CH₃⁸⁺ as a long rectangle, lowest π state: a lower bound from the local energy, built term by term

An electron moves around these fixed nuclei, with positions (x, y, z) in bohr:
  1: charge 6 at (0.013, 0.006, 0)
  2: charge 1 at (0.013, −0.694, 0)
  3: charge 1 at (−1.387, 0.006, 0)
  4: charge 1 at (−1.387, −0.694, 0)
E is the lowest level that is odd in z. In atomic units, without the constant repulsion between the nuclei, H = −∇²/2 + V, where V is the sum over the nuclei of −(charge)/(distance from the nucleus). The lowest such state is χ = z times a positive function, as it has no nodes beyond those that its symmetry forces. Since ∇²χ = 0, ∇²(χf) = χΔf, where Δf = ∇²f + 2∇χ·∇f/χ.
A variational calculation with many Gaussians gives E ≈ −6.878 (computed). The task is to prove a lower bound without a basis set.

Terms that are alike share a coefficient, and are written as sums:
  Σ is over all the nuclei
  Σ_A is over nucleus 1
  Σ_B is over nucleus 2
  Σ_C is over nucleus 3
  Σ_D is over nucleus 4
  Σ_K is over the pair (1, 2), 0.70 apart
  Σ_L is over the pair (3, 4), 0.70 apart
  Σ_M is over the pair (1, 3), 1.4 apart
  Σ_N is over the pair (2, 4), 1.4 apart
  Σ_O is over the pair (1, 4), 1.6 apart
  Σ_P is over the pair (2, 3), 1.6 apart
Inside a sum, a is the electron's distance from the first nucleus and b from the second. So |∇a| = 1 and Δa = 4/a, and c = ∇a·∇b is the cosine of the angle between the directions to the two nuclei. Also r² = x² + y² + z².

The local energy of φ = χ exp(−S) is
  W = Hφ/φ = V + ΔS/2 − |∇S|²/2.
For any state ψ of this symmetry, integration by parts gives ⟨ψ|H − W|ψ⟩ = ∫|∇ψ − ψ∇φ/φ|²/2 ≥ 0, so E ≥ inf W (Barta's inequality). Here S must be finite inside the region. It may have cusps, but no kink across a surface, which would add a delta function to W. W is concave in the coefficients of S, so optimizing them is a convex problem with one constraint for each configuration, and only a few constraints are active. Adding a multiple of f to S changes W at the rate Δf/2 − ∇S·∇f. It can raise the best bound by at most its coefficient times the sum of these rates, weighted by the active constraints' Lagrange multipliers. Limits are for ε → 0⁺. Where W diverges, the constraint is that its leading coefficient is not negative, and the rates are those of that coefficient. The rates use the printed coefficients. Multipliers and optimized values are only computed. The multipliers add up to 1, apart from those where W diverges, and negligible ones are left out. “Proved” means that W ≥ the bound was verified for all configurations by interval arithmetic on boxes, with 1/r as a coordinate far away, and with each pole bounded through its coefficient. Proved bounds are rounded down, and the gaps and their percentages come from the bounds and E as printed.

Start with S = α Σ_A(a) + β Σ_B(a) + γ Σ_C(a) + δ Σ_D(a), a product of orbitals on all the nuclei. W's poles at the nuclei must not be negative, so α ≥ 3, β ≥ 1/2, γ ≥ 1/2 and δ ≥ 1/2. But far away all the ∇a are parallel, so |∇S|² tends to at least 81/4, and the best bound is only −81/8. S needs each cusp only near its own nucleus.

Each new term comes from a scan of simple ones, with additive constants sized from the variational calculation. Every candidate in turn is added, with all the coefficients roughly optimized, and one is picked by how close its bound comes to the computed E, with a penalty for a long formula. The other candidates shown are sampled afterwards, favouring those that gain, but leaving out any that beat it or nearly tie. Pairs of the candidates shown are tried too, though some may be skipped. A pair is kept only if it looks clearly better than those tried that include the term picked and have no tiny coefficient. The search also tries dropping a term that it added earlier, or changing any additive constant in it. These tries are reported only when they are adopted.

Round 1. About 460 candidates are tried for a term ηf, including these:
  f = ln(5 Σ_A(exp(−1.5a)) + Σ_B(exp(−1.5a)) + Σ_C(exp(−1.5a)) + Σ_D(exp(−1.5a))).
  f = ln(5 Σ_A(exp(−3a)) + Σ_B(exp(−3a)) + Σ_C(exp(−3a)) + Σ_D(exp(−3a))).
  f = Σ_A(1/(0.5 + a²)), Δf = Σ_A(8a²/(0.5 + a²)³ − 10/(0.5 + a²)²).
  f = Σ_A(1/(0.1 + a²)), Δf = Σ_A(8a²/(0.1 + a²)³ − 10/(0.1 + a²)²).
With all the coefficients optimized again:
  f | best η | bound
  ln(5 Σ_A(exp(−1.5a)) + Σ_B(exp(−1.5a)) + Σ_C(exp(−1.5a)) + Σ_D(exp(−1.5a))) | −0.81 | −6.98
  ln(5 Σ_A(exp(−3a)) + Σ_B(exp(−3a)) + Σ_C(exp(−3a)) + Σ_D(exp(−3a))) | −0.24 | −7.06
  Σ_A(1/(0.5 + a²)) | no gain (meaning under about 1% of what is left to gain)
  Σ_A(1/(0.1 + a²)) | no gain
Keep ln(5 Σ_A(exp(−1.5a)) + Σ_B(exp(−1.5a)) + Σ_C(exp(−1.5a)) + Σ_D(exp(−1.5a))), so that S = α Σ_A(a) + β Σ_B(a) + γ Σ_C(a) + δ Σ_D(a) + η ln(5 Σ_A(exp(−1.5a)) + Σ_B(exp(−1.5a)) + Σ_C(exp(−1.5a)) + Σ_D(exp(−1.5a))).
With η = −0.81, δ = 0.08, γ = 0.03, β = 0.13 and α = 1.98, E ≥ −6.978 is proved, which leaves a gap of 0.10 to the computed E.
At the optimum, the active constraints are:
  (1) (−0.13, −0.42, 0.62), 0.69 from nucleus 2: multiplier 0.61
  (2) (0.18, 0.42, 0), 0.45 from nucleus 1: multiplier 0.23
  (3) (−0.13, 0.54, 0), 0.55 from nucleus 1: multiplier 0.15
  (4) (−0.2, −1, 0), 0.37 from nucleus 2: multiplier 0.01

Round 2. About 450 candidates are tried for a term ζf, including these:
  f = Σ_B(1/(0.5 + a²)), Δf = Σ_B(8a²/(0.5 + a²)³ − 10/(0.5 + a²)²).
  f = Σ_M(a/(2 + b)), Δf = Σ_M(4/(a(2 + b)) − 4a/(b(2 + b)²) − 2c/(2 + b)² + 2a/(2 + b)³).
  f = ln(0.03 Σ_A(exp(−1.5a)) + Σ_B(exp(−1.5a)) + Σ_C(exp(−1.5a)) + Σ_D(exp(−1.5a))).
  f = Σ_P(ln(a² + b²)), Δf = Σ_P(20/(a² + b²) − 4a²/(a² + b²)² − 4b²/(a² + b²)² − 8abc/(a² + b²)²).
  f = Σ_C(ln(0.1 + a²)), Δf = Σ_C(10/(0.1 + a²) − 4a²/(0.1 + a²)²).
  f = Σ_K(a/(2 + b)), Δf = Σ_K(4/(a(2 + b)) − 4a/(b(2 + b)²) − 2c/(2 + b)² + 2a/(2 + b)³).
With all the coefficients optimized again:
  f | rates at (1), (2), (3), (4) | weighted sum | best ζ | bound
  Σ_B(1/(0.5 + a²)) | −0.37, 1.7, 1.5, −4.8 | 0.34 | 0.043 | −6.969
  Σ_M(a/(2 + b)) | −0.157, 0.295, 0.0594, −0.337 | −0.022 | −0.58 | −6.969
  ln(0.03 Σ_A(exp(−1.5a)) + Σ_B(exp(−1.5a)) + Σ_C(exp(−1.5a)) + Σ_D(exp(−1.5a))) | −0.68, 2.2, 1.2, −2.3 | 0.25 | 0.060 | −6.968
  Σ_P(ln(a² + b²)) | 0.59, −1.8, −0.76, 0.34 | −0.16 | −0.033 | −6.973
  Σ_C(ln(0.1 + a²)) | −0.24, −1.3, 0.64, −0.71 | −0.36 | −0.038 | −6.967
  Σ_K(a/(2 + b)) | −0.31, 0.33, 0.11, −1.1 | −0.11 | −0.47 | −6.942
Keep Σ_K(a/(2 + b)), so that S = α Σ_A(a) + β Σ_B(a) + γ Σ_C(a) + δ Σ_D(a) + η ln(5 Σ_A(exp(−1.5a)) + Σ_B(exp(−1.5a)) + Σ_C(exp(−1.5a)) + Σ_D(exp(−1.5a))) + ζ Σ_K(a/(2 + b)).
With ζ = −0.5, η = −0.75, δ = 0.08, γ = 0.03, β = 0.1 and α = 2.225, E ≥ −6.945 is proved, which leaves a gap of 0.067.
At the optimum, the active constraints are:
  (1) (−0.34, −0.03, 0.7), 0.78 from nucleus 1: multiplier 0.67
  (2) (0.4, −0.1, 0), 0.40 from nucleus 1: multiplier 0.29
  (3) (−1.9, −0.3, 0), 0.60 from nucleus 3: multiplier 0.04

Round 3. About 450 candidates are tried for a term κf, including these:
  f = ln(2 Σ_A(exp(−3a)) + Σ_B(exp(−3a)) + Σ_C(exp(−3a)) + Σ_D(exp(−3a))).
  f = ln(Σ(exp(−2.5a))), for which, with m for the sum, ∇m = Σ((−2.5 exp(−2.5a))∇a), Δm = Σ((6.25 − 10/a) exp(−2.5a)) and Δf = Δm/m − |∇m|²/m².
  f = Σ_N(ln(0.5 + (a − b)²)), Δf = Σ_N(8(a − b)/(a(0.5 + (a − b)²)) − 8(a − b)/(b(0.5 + (a − b)²)) + 4(1 − c)/(0.5 + (a − b)²) + 8(a − b)²(c − 1)/(0.5 + (a − b)²)²).
  f = Σ_N(ln(a² + b²)), Δf = Σ_N(20/(a² + b²) − 4a²/(a² + b²)² − 4b²/(a² + b²)² − 8abc/(a² + b²)²).
  f = ln(2 Σ_A(exp(−2.5a)) + Σ_B(exp(−2.5a)) + Σ_C(exp(−2.5a)) + Σ_D(exp(−2.5a))).
  f = Σ_D(a²/(2 + a)), Δf = Σ_D(10/(2 + a) − 8a/(2 + a)² + 2a²/(2 + a)³).
One more from the sample is left out, because its weighted sum of rates is unreliable.
With all the coefficients optimized again:
  f | rates at (1), (2), (3) | weighted sum | best κ | bound
  ln(2 Σ_A(exp(−3a)) + Σ_B(exp(−3a)) + Σ_C(exp(−3a)) + Σ_D(exp(−3a))) | 2.3, −4.2, 0.12 | 0.33 | 0.081 | −6.918
  ln(Σ(exp(−2.5a))) | 1.7, −3.0, −0.050 | 0.27 | 0.075 | −6.929
  Σ_N(ln(0.5 + (a − b)²)) | 2.6, −4.3, −3.4 | 0.36 | 0.010 | −6.940
  Σ_N(ln(a² + b²)) | 0.17, −1.4, −2.0 | −0.37 | −0.025 | −6.935
  ln(2 Σ_A(exp(−2.5a)) + Σ_B(exp(−2.5a)) + Σ_C(exp(−2.5a)) + Σ_D(exp(−2.5a))) | 1.8, −3.5, 0.054 | 0.19 | 0.15 | −6.916
  Σ_D(a²/(2 + a)) | 0.632, −1.24, 0.491 | 0.083 | 0.20 | −6.934
Keep ln(2 Σ_A(exp(−2.5a)) + Σ_B(exp(−2.5a)) + Σ_C(exp(−2.5a)) + Σ_D(exp(−2.5a))), so that S = α Σ_A(a) + β Σ_B(a) + γ Σ_C(a) + δ Σ_D(a) + η ln(5 Σ_A(exp(−1.5a)) + Σ_B(exp(−1.5a)) + Σ_C(exp(−1.5a)) + Σ_D(exp(−1.5a))) + ζ Σ_K(a/(2 + b)) + κ ln(2 Σ_A(exp(−2.5a)) + Σ_B(exp(−2.5a)) + Σ_C(exp(−2.5a)) + Σ_D(exp(−2.5a))).
With κ = 0.15, ζ = −0.7, η = −1.2, δ = 0.05, γ = 0.034, β = 0.095 and α = 2.011, E ≥ −6.918 is proved, which leaves a gap of 0.040.
At the optimum, the active constraints are:
  (1) (−0.19, −0.04, 0.69), 0.72 from nucleus 1: multiplier 0.46
  (2) (−0.12, −0.49, 0.58), 0.63 from nucleus 2: multiplier 0.2
  (3) (−0.93, 0.64, 0.72), 1.1 from nucleus 3: multiplier 0.18
  (4) (0.3, 0, 0), 0.29 from nucleus 1: multiplier 0.16

Round 4. About 440 candidates are tried for a term νf, including these:
  f = Σ_L(1/(a² + b²)), Δf = Σ_L(−20/(a² + b²)² + 8a²/(a² + b²)³ + 8b²/(a² + b²)³ + 16abc/(a² + b²)³).
  f = Σ_A(1/(0.5 + a²)).
  f = Σ_P(ln(1 + (a − b)²)), Δf = Σ_P(8(a − b)/(a(1 + (a − b)²)) − 8(a − b)/(b(1 + (a − b)²)) + 4(1 − c)/(1 + (a − b)²) + 8(a − b)²(c − 1)/(1 + (a − b)²)²).
  f = Σ_O(1/(a + b)), Δf = Σ_O(−4/(a(a + b)²) − 4/(b(a + b)²) + 4(1 + c)/(a + b)³).
  f = Σ_K(1/(0.1 + ab)), Δf = Σ_K(−4a/(b(0.1 + ab)²) − 4b/(a(0.1 + ab)²) − 2c/(0.1 + ab)² + 2a²/(0.1 + ab)³ + 2b²/(0.1 + ab)³ + 4abc/(0.1 + ab)³).
  f = Σ_M(1/(a + b)), Δf = Σ_M(−4/(a(a + b)²) − 4/(b(a + b)²) + 4(1 + c)/(a + b)³).
  f = ln(Σ_A(exp(−4a)) + Σ_B(exp(−4a)) + 1.5 Σ_C(exp(−4a)) + Σ_D(exp(−4a))).
With all the coefficients optimized again:
  f | rates at (1), (2), (3), (4) | weighted sum | best ν | bound
  Σ_L(1/(a² + b²)) | 0.16, 0.15, 0.48, 0.52 | 0.27 | 0.0060 | −6.9147
  Σ_A(1/(0.5 + a²)) | 1.55, 1.60, 1.28, −7.60 | 0.047 | no gain
  Σ_P(ln(1 + (a − b)²)) | 1.6, −1.0, −2.1, −3.3 | −0.37 | −0.0060 | −6.9152
  Σ_O(1/(a + b)) | 0.20, 0.11, 0.38, 0.011 | 0.18 | 0.081 | −6.9036
  Σ_K(1/(0.1 + ab)) | 4.6, 3.8, 1.4, −9.9 | 1.5 | 0.00045 | −6.9157
  Σ_M(1/(a + b)) | 0.24, 0.32, 0.43, 0.089 | 0.27 | 0.056 | −6.9043
  ln(Σ_A(exp(−4a)) + Σ_B(exp(−4a)) + 1.5 Σ_C(exp(−4a)) + Σ_D(exp(−4a))) | 3.0, −0.35, 1.9, −12 | −0.27 | −0.014 | −6.9141
Keep Σ_O(1/(a + b)), so that S = α Σ_A(a) + β Σ_B(a) + γ Σ_C(a) + δ Σ_D(a) + η ln(5 Σ_A(exp(−1.5a)) + Σ_B(exp(−1.5a)) + Σ_C(exp(−1.5a)) + Σ_D(exp(−1.5a))) + ζ Σ_K(a/(2 + b)) + κ ln(2 Σ_A(exp(−2.5a)) + Σ_B(exp(−2.5a)) + Σ_C(exp(−2.5a)) + Σ_D(exp(−2.5a))) + ν Σ_O(1/(a + b)).
With ν = 0.08, κ = 0.14, ζ = −0.63, η = −1.18, δ = 0.06, γ = 0.0405, β = 0.103 and α = 2.0025, E ≥ −6.905 is proved, which leaves a gap of 0.027.
At the optimum, the active constraints are:
  (1) (−0.24, 0.43, 0.67), 0.83 from nucleus 1: multiplier 0.43
  (2) (−0.15, −0.46, 0.5), 0.58 from nucleus 2: multiplier 0.23
  (3) (0.28, 0.08, 0), 0.28 from nucleus 1: multiplier 0.14
  (4) (0.1, −1.7, 0), 1.0 from nucleus 2: multiplier 0.1
  (5) (−0.3, −0.3, 0), 0.44 from nucleus 1: multiplier 0.08
  (6) (−0.9, 1, 0.4), 1.2 from nucleus 3: multiplier 0.02

Round 5. About 440 candidates are tried for a term τf, including these:
  f = Σ_P(ln(1 + ab)), Δf = Σ_P(4a/(b(1 + ab)) + 4b/(a(1 + ab)) + 2c/(1 + ab) − a²/(1 + ab)² − b²/(1 + ab)² − 2abc/(1 + ab)²).
  f = Σ_L(ab/(2 + a + b)), Δf = Σ_L(4a/(b(2 + a + b)) + 4b/(a(2 + a + b)) + 2c/(2 + a + b) − 2a(3 + c)/(2 + a + b)² − 2b(3 + c)/(2 + a + b)² + 4ab(1 + c)/(2 + a + b)³).
  f = Σ_M(ln(1 + (a − b)²)), Δf = Σ_M(8(a − b)/(a(1 + (a − b)²)) − 8(a − b)/(b(1 + (a − b)²)) + 4(1 − c)/(1 + (a − b)²) + 8(a − b)²(c − 1)/(1 + (a − b)²)²).
  f = Σ_M(ln(0.5 + (a − b)²)), Δf = Σ_M(8(a − b)/(a(0.5 + (a − b)²)) − 8(a − b)/(b(0.5 + (a − b)²)) + 4(1 − c)/(0.5 + (a − b)²) + 8(a − b)²(c − 1)/(0.5 + (a − b)²)²).
With all the coefficients optimized again:
  f | rates at (1), (2), (3), (4), (5), (6) | weighted sum | best τ | bound
  Σ_P(ln(1 + ab)) | −0.81, 1.3, −0.62, −1.8, 3.3, −1.0 | −0.072 | −0.059 | −6.9012
  Σ_L(ab/(2 + a + b)) | −0.0140, 0.411, −0.883, −0.649, 1.48, −0.145 | 0.015 | 0.33 | −6.9009
  Σ_M(ln(1 + (a − b)²)) | 1.5, 0.90, −5.6, 0.42, 2.0, 0.19 | 0.27 | 0.0063 | −6.9026
  Σ_M(ln(0.5 + (a − b)²)) | 1.9, 0.87, −6.7, 0.53, 1.9, 0.16 | 0.29 | 0.0030 | −6.9031
Some of their pairs, including the one that looked best, as τf + ξg:
  f | g | best τ, ξ | bound
  Σ_P(ln(1 + ab)) | Σ_M(ln(1 + (a − b)²)) | −0.089, 0.023 | −6.8965
  Σ_M(ln(1 + (a − b)²)) | Σ_M(ln(0.5 + (a − b)²)) | 0.014, −0.0045 | −6.9023
  Σ_P(ln(1 + ab)) | Σ_L(ab/(2 + a + b)) | −0.044, 0.19 | −6.8996
  Σ_L(ab/(2 + a + b)) | Σ_M(ln(1 + (a − b)²)) | 0.36, 0.0053 | −6.9002
Keep Σ_P(ln(1 + ab)) and Σ_M(ln(1 + (a − b)²)), so that S = α Σ_A(a) + β Σ_B(a) + γ Σ_C(a) + δ Σ_D(a) + η ln(5 Σ_A(exp(−1.5a)) + Σ_B(exp(−1.5a)) + Σ_C(exp(−1.5a)) + Σ_D(exp(−1.5a))) + ζ Σ_K(a/(2 + b)) + κ ln(2 Σ_A(exp(−2.5a)) + Σ_B(exp(−2.5a)) + Σ_C(exp(−2.5a)) + Σ_D(exp(−2.5a))) + ν Σ_O(1/(a + b)) + τ Σ_P(ln(1 + ab)) + ξ Σ_M(ln(1 + (a − b)²)).
With ξ = 0.02, τ = −0.08, ν = 0.12, κ = 0.07, ζ = −0.42, η = −1.01, δ = 0.036, γ = 0.0883, β = 0.1825 and α = 2.024, E ≥ −6.8973 is proved, which leaves a gap of 0.019.

In all, S = 2.024 Σ_A(a) + 0.1825 Σ_B(a) + 0.0883 Σ_C(a) + 0.036 Σ_D(a) − 1.01 ln(5 Σ_A(exp(−1.5a)) + Σ_B(exp(−1.5a)) + Σ_C(exp(−1.5a)) + Σ_D(exp(−1.5a))) − 0.42 Σ_K(a/(2 + b)) + 0.07 ln(2 Σ_A(exp(−2.5a)) + Σ_B(exp(−2.5a)) + Σ_C(exp(−2.5a)) + Σ_D(exp(−2.5a))) + 0.12 Σ_O(1/(a + b)) − 0.08 Σ_P(ln(1 + ab)) + 0.02 Σ_M(ln(1 + (a − b)²))
gives E ≥ −6.8973. The gap is 0.28% of the binding energy, −E.